One electron on the bare nuclei of C₃H₆OSi (SMILES C=C([SiH3])C=O)

The 11 nuclei of C₃H₆OSi are fixed by this idealized Z-matrix, in bohr and degrees:
C1
C2 C1 2.55
Si3 C2 3.45 C1 125
C4 C2 2.8 C1 117 Si3 180
O5 C4 2.3 C2 124 C1 180
H6 C1 2.05 C2 122 Si3 0
H7 C1 2.05 C2 123 Si3 180
H8 Si3 2.8 C2 109 C1 0
H9 Si3 2.8 C2 112 C1 120
H10 Si3 2.8 C2 112 C1 −120
H11 C4 2.1 C2 116 C1 0
One nonrelativistic electron in ℝ³ has H = −½Δ − Σ Zᵢ/rᵢ in atomic units. We enclose the deepest levels of this ion, C₃H₆OSi⁴⁵⁺.

Bounds are rounded outwards (lower ones down, upper ones up). Percentages come from the printed numbers.

Near a nucleus Z, the other 10 attract by Φ + U₁ + U₂ + …, where the multipole Uₗ has the angular mean square (Mₗrˡ)²/(2l+1), so M₁ is the field. Its 1s level should be near e = −Z²/2 − Φ. Distances are shown rounded, but all sums use them unrounded.
Si3: Φ = 6/5.34 + 6/3.45 + 6/5.37 + 8/5.82 + 1/5.72 + 1/7.25 + 3×1/2.8 + 1/7.27 ≈ 6.878, so e ≈ −104.878. The fields, 0.50 from C2, 0.24 from O5, 0.21 from C1, 0.21 from C4 and 6 more, combine to M₁ = 0.969; M₂ = 0.178 and M₃ = 0.075.
O5: Φ = 6/6.71 + 6/4.51 + 14/5.82 + 6/2.3 + 1/8.49 + 1/7.30 + 1/8.50 + 2×1/6.14 + 1/3.81 ≈ 8.201, so e ≈ −40.201. The fields, 1.1 from C4, 0.41 from Si3, 0.30 from C2, 0.13 from C1 and 6 more, combine to M₁ = 1.88; M₂ = 0.555 and M₃ = 0.218.

Cutting space into disjoint balls and their exterior, with Neumann conditions, lowers every level. For a nucleus alone in a ball of radius d, the slopes of hydrogen's regular s and p solutions at Zd give floors, in units of Z²: Si (d = 1) has its first two levels above −0.501×196 and −0.127×196; O (d = 1) has its first two levels above −0.501×64 and −0.159×64; C (d = 0.7) has no level under −0.522×36; H (d = 0.6) has no level under −2.557. In Si3's ball the others attract by at most Σ Z/(distance − 1) ≈ 6/4.34 + 6/2.45 + 6/4.37 + 8/4.82 + 1/4.72 + 1/6.25 + 3×1/1.8 + 1/6.27, which rounds up to 9.1. The exterior's potential is harmonic, so it is lowest on some ball's surface. For each ball, here are that attraction, the floors under its first two levels, and the floor under the potential on its surface.
ball | others | first | second | surface
C1 | 11.4 | −30.2 | – | −20.0
C2 | 14.9 | −33.7 | – | −23.5
Si3 | 9.1 | −107.3 | −34.0 | −23.1
C4 | 14.1 | −32.9 | – | −22.7
O5 | 11.5 | −43.6 | −21.7 | −19.5
H11 (the worst H) | 12.5 | −15.1 | – | −14.2
So at most 2 levels lie under ρ = −34, set by Si3's second level, and the ground energy is at least −107.3, against −1058 for the united atom. The balls tried give no ρ a full hartree above the 1s levels of C, so those aren't enclosed.

With that count, Temple's lower bound lies about σ²/(−34 − e) under the energy of a trial function with variance σ². A plain 1s has σ² ≈ M₁²/Z² + 9M₂²/2Z⁴ + 45M₃²/Z⁶. The factor 1 + Σ Uₗ(1/(lZ²) + r/((l+1)Z)), over l ≤ L, cancels those multipoles and gains about 9M₁²/4Z⁴ + 15M₂²/2Z⁶ + 525M₃²/8Z⁸.
Si3: σ² ≈ 0.969²/196 + 0.178²/8537 + 0.075²/167323 ≈ 0.0048, and with every remainder bounded it is at most 0.0048, costing 0.0048/70.9 = 6.8×10⁻⁵. Polarizing gains 5.5×10⁻⁵ + 3.2×10⁻⁸ + 2.5×10⁻¹⁰, and leaves σ² ≤ 4.2×10⁻⁶, 5.8×10⁻⁸, 2.3×10⁻⁸ for L = 1, 2, 3.
O5: σ² ≈ 1.88²/64 + 0.555²/910 + 0.218²/5825 ≈ 0.056, and with every remainder bounded it is at most 0.056, costing 0.056/6.20 = 0.0090. Polarizing gains 0.0019 + 8.8×10⁻⁶ + 1.9×10⁻⁷, and leaves σ² ≤ 0.00050, 4.3×10⁻⁵, 3.1×10⁻⁵ for L = 1, 2, 3.

Lehmann's method treats the 2 functions together: if (H−λ)(H−ρ) is negative on the span of m of them, m levels lie between λ and ρ. Terms between sites are bounded by Cauchy–Schwarz. This and Ritz's upper bounds take 0.2 s of interval arithmetic. The table has each level's enclosure without polarization, its widths before rounding as L grows, and the best enclosure.
level | near | L=0 | widths at L=1, 2, 3 | best | width/Φ
1 | Si3 | [−104.877664, −104.877596] | 6×10⁻⁸, 8×10⁻¹⁰, 3×10⁻¹⁰ | [−104.877651143, −104.877651142] | 1×10⁻⁸%
2 | O5 | [−40.2097, −40.2006] | 8×10⁻⁵, 6×10⁻⁶, 4×10⁻⁶ | [−40.202631, −40.202625] | 7×10⁻⁵%

To more digits O5's e is in [−40.2006715, −40.2006714], so level 2 lies between 0.00195 and 0.00196 below it. The balls' −107.3 was 2.3% too low.